The 5dδ level of ArH¹⁸⁺ at R = 3 bohr

An electron in ℝ³ has H = −½Δ − 18/r_A − 1/r_B in atomic units, with A and B fixed 3 apart. In ξ = (r_A+r_B)/3 and η = (r_B−r_A)/3, 5dδ has axial angular momentum m = 2, 2 nodes in ξ and no node in η. We enclose the 5dδ eigenvalue E.

Bounds are rounded outwards (lower ones down, upper ones up). Gaps and percentages come from the printed numbers, unless stated otherwise.

At R = 0 the level is the 5d state of charge 19, at −361/50. At large R, 5dδ becomes A's n = 5 parabolic state with n₁ = 2, n₂ = 0, at −162/25. The multipole series −162/25 − 1/R + 5/(6R²) estimates −6.721, without proof.

With E = −(2/9)p², 2r_Ar_B(H−E) splits into
X = −∂(ξ²−1)∂ + 4/(ξ²−1) + p²(ξ²−1) − 57ξ on ξ > 1 and Y = −∂(1−η²)∂ + 4/(1−η²) + p²(1−η²) − 51η on |η| < 1.
Let α be X's third eigenvalue, and β Y's lowest. Both grow with p, and they cancel at the p of 5dδ. So any p and λ with α ≥ λ ≥ −β prove E ≥ −(2/9)p², and the reverse inequalities prove the reverse.

For a lower bound take p = 5.52 and λ = 8, and put ν = 57/2p = 475/92 and x = 11.04(ξ−1). Expand in Laguerre functions, f = x e^(−x/2) Σ cₖLₖ⁽²⁾(x), whose squared norms go as the binomials C(k+2,2). X is the diagonal 22.08(k+3/2) − ν(ν−1) − 57, plus D†D with D = x d/dx + x/2 − 383/92, minus 22.08/(x+22.08). D†D is a sum of squares that link neighbouring k. The last term is −1 plus more squares, since f²x/(x+22.08) is the minimum of (f−d)² + xd²/22.08 over a second series d with coefficients dₖ. Dropping the squares that reach k ≥ 4 can only lower X − 8. It leaves a diagonal tail ≥ 33.9 and this form, exact in the proof and rounded here:
−54.37c₀² − 96.88c₁² − 61.28c₂² + 118.7c₃² + (3.163c₀ + 3c₁)² + 3(2.163c₁ + 4c₂)² + 6(1.163c₂ + 5c₃)² + (c₀ − d₀)² + 3(c₁ − d₁)² + 6(c₂ − d₂)² + 10(c₃ − d₃)² + 0.1359(d₀ − d₁)² + 0.5435(d₁ − d₂)² + 1.359(d₂ − d₃)².
Gaussian elimination, here and below on the exact form, gives the pivots 1.14 (d₀), −44.2 (c₀), 3.66 (d₁), −71.3 (c₁), 7.82 (d₂), 5.43 (c₂), 10.9 (d₃), 53.4 (c₃). Each negative one counts an eigenvalue under λ, and with 2 negative pivots, α ≥ 8.

On series Σ (2l+1)uₗPₗ⁽²⁾(η) of associated Legendre functions, Y + 8 has the form Σ C(l+2,4)[(2l+1)(l²+l−43)uₗ² + 51(l+3)(uₗ−uₗ₊₁)² + 30.4704(l+3)(l+4)(uₗ−uₗ₊₂)²/(2l+3)]. Dropping the squares that reach l ≥ 10 leaves a tail ≥ 67 and this symmetric 8×8 band matrix:
l | diagonal | to l+1 | to l+2 | pivot
2 | 200.6 | −255 | −130.6 | 201
3 | 1411 | −1530 | −711.0 | 1087
4 | 6237 | −5355 | −2327 | 3506
5 | 21248 | −14280 | −5907 | 8862
6 | 60624 | −32130 | −12798 | 20164
7 | 151709 | −64260 | −24842 | 49529
8 | 298398 | −117810 | – | 117491
9 | 437342 | – | – | 195378
With no negative pivot, β ≥ −8 and E ≥ −(2/9)(5.52)² ≥ −6.772.

For an upper bound keep every square, but set the coefficients with k ≥ 4 or l ≥ 10 to zero, which can only raise α and β. At p = 5.49, λ = 7.7 and ν = 950/183, X − 7.7 gives
−54.52c₀² − 97.67c₁² − 63.59c₂² + 113.6c₃² + (3.191c₀ + 3c₁)² + 3(2.191c₁ + 4c₂)² + 6(1.191c₂ + 5c₃)² + 10(0.1913c₃)² + (c₀ − d₀)² + 3(c₁ − d₁)² + 6(c₂ − d₂)² + 10(c₃ − d₃)² + 0.1366(d₀ − d₁)² + 0.5464(d₁ − d₂)² + 1.366(d₂ − d₃)² + 2.732d₃²,
with pivots 1.14 (d₀), −44.2 (c₀), 3.67 (d₁), −71.7 (c₁), 7.83 (d₂), 3.72 (c₂), 13.5 (d₃), −69.4 (c₃), so α < 7.7. Y + 7.7 gives Σ C(l+2,4)[(2l+1)(l²+l−43.3)uₗ² + 51(l+3)(uₗ−uₗ₊₁)² + 30.1401(l+3)(l+4)(uₗ−uₗ₊₂)²/(2l+3)], which is about −123921 at (u₂, u₃, u₄, u₅, u₆, u₇, u₈, u₉) = (200, 125, 67, 31, 13, 5, 1, 0). So β < −7.7 and E < −6.697.

Keeping N Laguerre and L Legendre terms, and tuning p, gives these bounds on E. The spreads are the distances between the two bounds on α, and on β, at the true p.
N | L | α spread | β spread | lower | upper | gap/(−E) | time
0 | 0 | – | – | −14.3 | none | – | 6 ms
4 | 2 | 0.0009 | 53 | −11.6 | −5.1 | 97% | 9 ms
4 | 4 | 0.0009 | 22 | −9.18 | −6.37 | 42% | 8 ms
4 | 6 | 0.0009 | 4 | −7.12 | −6.69 | 6.4% | 9 ms
4 | 8 | 0.0009 | 0.1 | −6.742 | −6.729 | 0.19% | 8 ms
4 | 10 | 0.0009 | 0.001 | −6.73105 | −6.73081 | 0.0036% | 8 ms
5 | 12 | 4×10⁻⁶ | 9×10⁻⁶ | −6.7308567 | −6.7308552 | 2.2×10⁻⁵% | 9 ms
6 | 14 | 6×10⁻⁸ | 3×10⁻⁸ | −6.7308554601 | −6.7308554512 | 1.3×10⁻⁷% | 10 ms
The first row, with no squares, solves 14p + 28.5/p − 812.25/p² = 103. With long cuts but one whole group of squares omitted, the bound is −8.43 without p²(1−η²) (25% too low), −8.15 without 51(1−η) (21% too low), −7.73 without D†D (15% too low) and −6.752 without the differences of the dₖ (0.31% too low). The estimate −6.721 was 0.15% too high.

Uncertified, the eigenfunctions of X and Y for 5dδ have ⟨ξ⟩ = 1.614, ⟨ξ²⟩ = 2.835, ⟨η⟩ = 0.782 and ⟨η²⟩ = 0.627. So ⟨1/r_A⟩ = (2/3)(1.614 + 0.782)/(2.835 − 0.627) = 0.723, ⟨1/r_B⟩ = (2/3)(1.614 − 0.782)/(2.835 − 0.627) = 0.251. Their unrounded values give ⟨−½Δ⟩ = 6.55 and, by the virial theorem, dE/dR = 0.061.

Stretching ArH¹⁸⁺ in 5dδ, cuts that reach a gap of 0.01% before rounding give:
R | p | N | L | E
1.5 | 2.8 | 4 | 8 | [−6.8717, −6.8714]
3 | 5.5 | 4 | 10 | [−6.7311, −6.7308]
5 | 9.1 | 4 | 12 | [−6.6488, −6.6482]
8 | 15 | 4 | 15 | [−6.5927, −6.5922]
12 | 22 | 4 | 19 | [−6.5578, −6.5575]
25 | 45 | 4 | 27 | [−6.5189, −6.5186]